A wire with seven sharp bends

A hard-walled strip of width 1 has mitred corners. Its centre line comes from infinity, turns 105° left at A, runs 2.5, turns 90° right at B, runs 1.5, turns 45° left at C, runs 2, turns 75° right at D, runs 2, turns 120° left at E, runs 2, turns 120° right at F, runs 2.5, turns 105° left at G, and goes on for ever. Bound the eigenvalues λₙ of −∇² below the continuum's edge π².

Bounds are rounded outwards (lower ones down, upper ones up). Gaps and binding energies come from the printed numbers.

Let the two leads start 1/4 beyond the first and last inner corners. Cut each lead off. A hard wall at the cut raises the levels. A Robin wall with the coefficient κ = √(t − ε), where t is that lead's threshold, can only lower any level that lies below the energy ε. With ε at the edge, finite elements (Lehmann–Goerisch from below, Ritz from above) bracket the count:

lead kept, in widths | Robin levels ≥ | hard levels ≤ | count | time
0 | 7.331, 8.152, 8.169, 8.890, 9.234, 10.03 | 7.350, 8.698, 9.019, 9.707, 9.858, 10.16 | 5 | 0.9 s
1/2 | 7.340, 8.413, 8.444, 8.948, 9.251, 10.03 | 7.346, 8.596, 8.754, 9.205, 9.370, 10.06 | 5 | 0.9 s
3/2 | 7.341, 8.499, 8.568, 9.010, 9.272, 10.03 | 7.344, 8.521, 8.603, 9.048, 9.294, 10.05 | 5 | 0.8 s

Putting ε at each level gives the lower bounds below, and trial tails that decay at the rate κ give the upper ones. Binding is the edge minus the upper bound.

n | κ | lower | upper | binding/edge | gap/binding
1 | 1.589 | 7.34231 | 7.34320 | 25.6% | 0.035%
2 | 1.165 | 8.51021 | 8.51104 | 13.8% | 0.061%
3 | 1.132 | 8.5849 | 8.5862 | 13.0% | 0.10%
4 | 0.9169 | 9.02759 | 9.02842 | 8.52% | 0.099%
5 | 0.7659 | 9.28223 | 9.28268 | 5.95% | 0.077%

So exactly five levels lie below the edge. By the same method, a lone bend has its lowest level in [9.8208, 9.8210] at 45°, [9.5159, 9.5166] at 75°, [9.1690, 9.1702] at 90°, [8.6429, 8.6454] at 105° and [7.9131, 7.9186] at 120°. So by the upper bounds λ₁ binds 1.29 times as strongly as the sharpest bend alone. The table gives the trial probabilities (uncertified).

n | AB | BC | CD | DE | EF | FG | both ends
1 | <0.1% | <0.1% | 0.4% | 22.7% | 52.6% | 23.7% | 0.6%
2 | 0.2% | 0.1% | 1.8% | 19.1% | 12.5% | 40.3% | 26.0%
3 | 51.9% | 5.1% | 0.4% | 0.1% | <0.1% | 0.2% | 42.3%
4 | 0.5% | 1.0% | 5.3% | 16.8% | 17.0% | 30.9% | 28.5%
5 | 31.0% | 43.6% | 9.7% | 1.3% | 1.4% | 1.3% | 11.7%